Local energies of the spin-½ Heisenberg triangular tube

Each cell n ∈ ℤ has spins aₙ, bₙ and cₙ of length ½ (ħ = 1), and

H = Σₙ [aₙ·aₙ₊₁ + bₙ·bₙ₊₁ + cₙ·cₙ₊₁ + 0.5 (aₙ·bₙ + bₙ·cₙ + aₙ·cₙ)].

Bound the ground-state energy per cell, e, by Barta's inequality with Jastrow functions.

Bounds are rounded outwards (lower ones down, upper ones up). Gaps come from the printed bounds.

No pattern of turns by π about z, repeating every one or two cells, makes all off-diagonal elements negative. So replace each by minus its size, which gives an energy e′ ≤ e. The gaps below include e − e′. The ground state is then nonnegative, so for any ψ > 0, e′ is an average of the local energy Hψ/ψ per cell over configurations, and at least its minimum. A pattern lists the sites in the order a₁, b₁, c₁, a₂, … and repeats.

For ψ = 1 the local energy is 1.125 on ↑↑↑, 0.125 on ↑↑↓, −0.375 on ↑↑↑↑↑↓, −1.375 on ↑↑↑↑↓↓, −1.875 on ↑↑↑↓↓↓ and −2.875 on ↑↑↓↓↓↑, and a search of all patterns finds nothing lower than −2.875.

For ψ = Πₙ u^(2 (aᶻₙbᶻₙ + bᶻₙcᶻₙ)) v^(2 aᶻₙcᶻₙ) w^(2 (bᶻₙaᶻₙ₊₁ + cᶻₙbᶻₙ₊₁)) t^(2 cᶻₙaᶻₙ₊₁):

pattern | local energy | at u = 12/11, v = 15/14, w = 6/5, t = 13/11
↑↑↑ | 1.125 | 1.1250
↑↑↓ | 0.625 − 0.25(u⁻¹vwt + t²) | −0.0724
↑↓↑ | 0.625 − 0.5uv⁻¹w³t⁻¹ | −0.1194
↑↑↑↑↑↓ | −0.25 − 0.125u⁻¹vw⁻¹t | −0.3709
↑↑↑↓↓↓ | −0.375 − 0.5u⁻⁴w⁴ − u⁻²v⁻²w²t² | −2.57923
↑↑↓↓↓↑ | −1.375 − 0.5(u⁻²v²w²t⁻² + u²v²w⁻²t⁻²) − 0.25(u⁻¹vw⁻¹t⁻¹ + t⁻²) | −2.5640
↑↓↑↓↑↓ | −0.875 − 0.5(uv⁻¹w⁻³t + u⁴w⁻⁴) − u²v⁻²w⁻²t² | −2.5702

Each piece of the local energy depends on at most eight consecutive spins, so a configuration is a path through overlapping words, and the lowest is a cycle. The table shows a few, including the lowest from a search of them all, the pattern ↑↑↑↓↓↓, so e ≥ −2.5793.

For ψ = Πₙ u^(2 (aᶻₙbᶻₙ + aᶻₙcᶻₙ + bᶻₙcᶻₙ)) v^(2 (aᶻₙaᶻₙ₊₁ + bᶻₙbᶻₙ₊₁ + cᶻₙcᶻₙ₊₁)), lowering aᶻₙ and raising aᶻₙ₊₁ multiplies ψ by u^(−2bᶻₙ − 2cᶻₙ + 2bᶻₙ₊₁ + 2cᶻₙ₊₁) v^(−2aᶻₙ₋₁ + 2aᶻₙ₊₂); lowering bᶻₙ and raising bᶻₙ₊₁, by u^(−2aᶻₙ − 2cᶻₙ + 2aᶻₙ₊₁ + 2cᶻₙ₊₁) v^(−2bᶻₙ₋₁ + 2bᶻₙ₊₂); lowering cᶻₙ and raising cᶻₙ₊₁, by u^(−2aᶻₙ − 2bᶻₙ + 2aᶻₙ₊₁ + 2bᶻₙ₊₁) v^(−2cᶻₙ₋₁ + 2cᶻₙ₊₂); lowering aᶻₙ and raising bᶻₙ, by v^(−2aᶻₙ₋₁ + 2bᶻₙ₋₁ − 2aᶻₙ₊₁ + 2bᶻₙ₊₁); lowering bᶻₙ and raising cᶻₙ, by v^(−2bᶻₙ₋₁ + 2cᶻₙ₋₁ − 2bᶻₙ₊₁ + 2cᶻₙ₊₁); lowering aᶻₙ and raising cᶻₙ, by v^(−2aᶻₙ₋₁ + 2cᶻₙ₋₁ − 2aᶻₙ₊₁ + 2cᶻₙ₊₁).

pattern | local energy | at u = 8/9, v = 3/4
↑↑↑ | 1.125 | 1.1250
↑↑↓ | 0.625 − 0.5v⁻⁴ | −0.9552
↑↑↑↑↑↓ | 0.125 − 0.5v² | −0.1563
↑↑↑↑↓↓ | −0.375 − u⁻²v² | −1.0869
↑↑↑↓↓↓ | −0.375 − 1.5u⁻⁴v² | −1.7265
↑↑↓↓↓↑ | −0.875 − v² − 0.5(v⁴ + u⁴v²) | −1.7713
↑↑↓↑↑↓↓↓↑↓↓↑ | −0.625 − 0.5v⁻² − 0.25u⁴v⁻² | −1.7914

With words of ten spins, the search finds no cycle below the pattern ↑↑↓↑↑↓↓↓↑↓↓↑, so e ≥ −1.7914.

A matrix-product state of bond dimension 32 gives e ≤ −1.456. Each row below optimizes one factor for every product of z components of its type and of even degree. Distances count places in the order above. The factors printed above were simplified, so a row of the same type can do better. A gap is the distance to −1.456 as a fraction of |e| ≈ 1.456.

products | factors | e ≥ | gap | some lowest patterns | time
pairs, distance ≤ 1 | 3 | −2.672 | 84% | ↑↑↑↓↓↓, ↑↑↓↓↓↑, ↑↓↑↓↑↓ | 0.01 s
pairs, distance ≤ 2 | 6 | −2.568 | 76% | ↑↑↑↓↓↓, ↑↑↓↓↓↑, ↑↓↑↓↑↓ | 0.02 s
pairs, distance ≤ 3 | 9 | −1.776 | 22% | ↑↑↑↓↓↓, ↑↑↓↓↓↑, ↑↓↑↓↑↓ | 0.08 s
pairs, distance ≤ 4 | 12 | −1.775 | 22% | ↑↑↑↓↓↓, ↑↑↓↓↓↑, ↑↓↑↓↑↓ | 0.2 s
pairs, distance ≤ 5 | 15 | −1.772 | 22% | ↑↑↑↓↓↓, ↑↑↓↓↓↑, ↑↓↑↓↑↓ | 1 s
degree ≤ 4, distance ≤ 3 | 12 | −1.775 | 22% | ↑↑↑↓↓↓, ↑↑↓↓↓↑, ↑↓↑↓↑↓ | 0.09 s
degree ≤ 4, distance ≤ 4 | 24 | −1.764 | 21% | ↑↑↑↓↓↓, ↑↑↓↓↓↑, ↑↓↑↓↑↓ | 0.6 s

So local energies and that state give −1.764 ≤ e ≤ −1.456. The lower bound comes from the optimized factors of the row “degree ≤ 4, distance ≤ 4”, by a separate certificate that is not printed. For comparison, locally translation-invariant density matrices on eleven spins give e ≥ −1.608 (1 s), a gap of 0.152, which is 2.0 times narrower than the 0.308 of local energies. Altogether, with those density matrices, −1.608 ≤ e ≤ −1.456.